Is there a gap in a chain of 4 species with biased exchange?

Each site of an infinite chain has the states |0⟩, |1⟩, |2⟩, |3⟩, and H = Σhᵢ, where hᵢ acts on 2 consecutive sites as P₁ + P₂ + P₃ + 2P₄ + 3P₅ + P₆ + (1/4)P₇, with orthogonal projectors on
P₁: |01⟩ − 2|10⟩
P₂: |02⟩ − 2|20⟩
P₃: 2|03⟩ − 3|30⟩
P₄: 2|12⟩ − 3|21⟩
P₅: |13⟩ − 3|31⟩
P₆: 2|23⟩ − 3|32⟩
P₇: the span of |11⟩, |22⟩
Bound Δ, the infimum of the positive spectrum over all finite defects and domain walls between zero-energy states.

All bounds are rounded outwards (lower ones down, upper ones up). The percentage width comes from the printed bounds, as does the percentage after “at least”, which is rounded down.

The moves conserve the counts N(1), N(2) and N(3). Up to period 3, the repeating patterns on which no term acts are 0 and 3.

Upper bounds. H maps a finite defect in such patterns only to other shapes and positions of it, and any positive level among these is at least Δ (z is the Bloch phase per step, tried at ±1). A search of hundreds of defects for low levels gave these examples:
- …333 1 333… only hops, in steps of 1. On it 10H = 30 − 9z − 9z⁻¹. At z = 1 this is 6/5.
- …000 1 000… only hops, in steps of 1. On it 5H = 5 − 2z − 2z⁻¹. At z = 1 this is 1/5.
- …000 3 000… only hops, in steps of 1. On it 13H = 13 − 6z − 6z⁻¹. At z = 1 this is 1/13.

On 3 sites, h₁+h₂ splits the strings on which it acts into connected classes. Those with the lowest nonzero levels are:
003 030 300 (and 2 more with this spectrum): [[4,−6,0], [−6,13,−6], [0,−6,9]]/13, eigenvalues 0, 7/13, 19/13
011 101 110 (and 1 more with this spectrum): [[9,−8,0], [−8,20,−8], [0,−8,21]]/20, characteristic polynomial 400x³ − 1000x² + 661x − 93, eigenvalues 0.192, 0.804, 1.50
013 031 103 130 301 310: [[65,−117,−52,0,0,0], [−117,391,0,0,−60,0], [−52,0,144,−60,0,0], [0,0,−60,129,0,−117], [0,−60,0,0,116,−52], [0,0,0,−117,−52,455]]/130, eigenvalues 0, 0.516, 0.773, 1.49, 3.37, …
111 (and 1 more with this spectrum): 1/2
112 121 211 (and 1 more with this spectrum): [[45,−48,0], [−48,104,−48], [0,−48,85]]/52, characteristic polynomial 2704x³ − 12168x² + 12737x − 1890, eigenvalues 0.177, 1.31, 3.01
113 131 311: [[11,−18,0], [−18,60,−18], [0,−18,59]]/20, characteristic polynomial 400x³ − 2600x² + 4201x − 813, eigenvalues 0.223, 2.27, 4.00
223 232 322: [[29,−24,0], [−24,52,−24], [0,−24,49]]/52, characteristic polynomial 2704x³ − 6760x² + 4325x − 557, eigenvalues 0.172, 0.770, 1.56

A short certificate, checked exactly, is M = 0.72{h₁,h₂} + 0.28{h₂,h₃} + {h₁,h₃} + ΣᵢΣ_P aᵢ(P) g(P) Pᵢ ≥ 0, where h = Σg(P) P:
projector | g | a₁, a₂, a₃ | g − Σa
P₁ | 1 | 0.54, 0.34, 0.07 | 0.05
P₂ | 1 | 0.5, 0.34, 0.11 | 0.05
P₃ | 1 | 0.38, 0.46, 0.11 | 0.05
P₄ | 2 | 0.95, 0.8, 0.2 | 0.05
P₅ | 3 | 0.4, 2.2, 0.35 | 0.05
P₆ | 1 | 0.3, 0.5, 0.15 | 0.05
P₇ | 1/4 | 0.09, 0.09, 0.02 | 0.05
The anticommutators have total weight 1 at each distance up to 2, as in H², and farther terms commute and have products ≥ 0. So the translates of M add up to at most H² − 0.05H, and Δ ≥ 0.05.

Lower bounds. Let εₘ be the least nonzero level of m consecutive terms with open ends. Terms more than 1 apart commute, so their products are ≥ 0, and ‖h‖ ≤ 3. Squaring the block and adding its translates, as Knabe did, then gives Δ ≥ (mεₘ − 3)/(m − 1), which no length below makes positive. More flexibly, a semidefinite program makes Σᵢⱼhᵢhⱼ/(m − |i − j|) − γΣhᵢ/m + Y⊗1 − 1⊗Y ≥ 0 on the block, where Y acts on the excited states of m − 1 terms, within each class of strings that they connect. Over all translates Y cancels and only distant products are missing, so H² ≥ γH and Δ ≥ γ.
m | largest matrix | εₘ ≥ | in the class of | unknowns in Y | γ | seconds
2 | 6 | 0.1717 | 223 | 8 | 0.0381 | 0.08
3 | 24 | 0.1310 | 1223 | 116 | 0.0666 | 0.2
4 | 60 | 0.1096 | 12233 | 1358 | 0.0697 | 2
5 | 180 | 0.0982 | 122333 | – | not run | 0.3

What mattered at m = 4. Each version of that inequality is limited by a worst block state (uncertified), whose products at distance 0, 1, … add up to about the best γ, in units of its energy. With Y = 0 it has 15, 40, 36, 9% of its energy on successive terms, whereas Y forces equal shares.
version | % of its energy in the leading parts of h | products by distance | γ
Y = 0 | P₃: 84, P₅: 12, P₁: 4 | 1.234, −1.261, 0.003, 0.0002 | none
no products beyond distance 1 | P₇: 76, P₆: 16, P₄: 4, P₁: 3, the rest: 1 | 0.4752, −0.4108 | 0.0643
full | P₇: 54, P₆: 42, P₂: 2, P₄: 1, the rest: 1 | 0.6116, −0.5434, 0.0013, 0.0003 | 0.0697

So 0.0697 ≤ Δ ≤ 1/13, a width of 9.4% of the upper bound. The level ε₅ exceeds Δ by at least 27%.